Stretching zero-point energy of NeHAr⁺

Consider the 2 bonds of NeHAr⁺, leaving out all other motion: 1 is Ne–H (1.502 Å, a = 2.16 Å⁻¹); 2 is Ar–H (1.332 Å, a = 2.02 Å⁻¹). With Δrᵢ a bond's extension and aᵢ its Morse parameter, let xᵢ = aᵢΔrᵢ ∈ ℝ, pᵢ = −i∂/∂xᵢ and yᵢ = 1 − exp(−xᵢ). Wilson's kinetic matrix and B3LYP/def2-TZVPP force constants, rounded and without couplings under 0.4%, give symmetric matrices g and f. In cm⁻¹, H = p·gp + y·fy, with

p·gp = 81.97p₁² + 69.97p₂² − 146p₁p₂,
y·fy = 2087y₁² + 20000y₂² + 5563y₁y₂.

Bound its lowest eigenvalue E. All claims are about this model, not about experiment.

Bounds, including any figure marked "at least" or "at most", are rounded outwards (lower ones down, upper ones up); within lower bounds, ε and d·η/2 are rounded up, and the bonds' energies down, while the full N is shrunk slightly. The percentages below come from the printed numbers.

Uncoupled, each bond would be a Morse oscillator with energy √(gᵢᵢfᵢᵢ) − gᵢᵢ/4, in all 393.115 + 1165.470 = 1558.585. Since |2gᵢⱼpᵢpⱼ| ≤ ε(gᵢᵢpᵢ² + gⱼⱼpⱼ²) for ε = |gᵢⱼ|/√(gᵢᵢgⱼⱼ), and likewise for f, paying for the cross terms leaves the shares (0.036, 0.036) of the gᵢᵢ and (0.569, 0.569) of the fᵢᵢ. So E ≥ 58.45 + 168.67 = 227.12, and with one quantum in bond 1 the next level is at least 339.61.

Completing a square with any vector field F(x) gives p·gp ≥ div F − F·g⁻¹F. Take F = N(y − η) for a matrix N with diagonal d, so that div F = Σdᵢ(1 − yᵢ), and put η = f⁻¹d/2. What remains is a quadratic form, and

E ≥ tr N − d·η/2 whenever f − Nᵀg⁻¹N ⪰ 0.

For N = diag(74.1, 303.7) that matrix has the pivots 1140, 7.09, and E ≥ 377.8 − 1.31. The choice N = √(gf) makes the matrix vanish. Its trace is half the sum of the harmonic frequencies 219.0, 2147.0, which before their rounding is at least 1183.00. It has d = (72.34, 1110.66) and η = (−0.0242, 0.0311), whose unrounded values give d·η/2 ≤ 16.42. A rounded version that passes the test exactly is N = [72.34, −1041.42; 35.73, 1110.65], which gives 1166.5.

From above, take the product of exp(−bᵢ(1 − mᵢ)xᵢ + bᵢyᵢ), with b = (5.046, 16.91) and means ⟨y⟩ = m = (0.0733, 0.0194). Its energy is 771.77 (kinetic) + 771.53 (variances) + 26.65 (m·fm). Ritz's method multiplies it by polynomials in y. Each distance below is to the best opposite bound, 1166.58 or 1174.6, relative to the anharmonic correction 16.42.

method | bound | distance | time
N diagonal | ≥ 376.49 | 4860% | 20 ms
N full (4 entries) | ≥ 1166.58 | 49% | 2 ms
degree 0 (1 function) | ≤ 1570.0 | 2460% | 10 ms
degree 2 (6 functions) | ≤ 1307.8 | 860% | 10 ms
degree 4 (15 functions) | ≤ 1244.3 | 473% | 20 ms
degree 6 (28 functions) | ≤ 1213.8 | 288% | 10 ms
degree 8 (45 functions) | ≤ 1192.8 | 160% | 10 ms
degree 12 (91 functions) | ≤ 1180.1 | 82% | 20 ms
degree 16 (153 functions) | ≤ 1175.9 | 57% | 30 ms
degree 24 (325 functions) | ≤ 1174.6 | 49% | 30 ms

Temple's inequality cannot start, since 339.61 is 835 below the trial energy. So 1166.58 ≤ E ≤ 1174.6 for NeHAr⁺, and the uncoupled value is too high by at least 380.

Relative to the diagonal, bonds 1 and 2 are coupled by −0.964 in g and 0.431 in f, and their y's have correlation −0.747 in the Ritz state. Ignoring it costs at most 800 from below (N diagonal) and at most 410 from above (a product).

Gaps and ratios use the printed bounds unless stated. Intermediate decimals and uncertified values are each rounded from full precision. The final lower bound is that of the full N, kept to eight decimals. The rounded N that is printed proves less.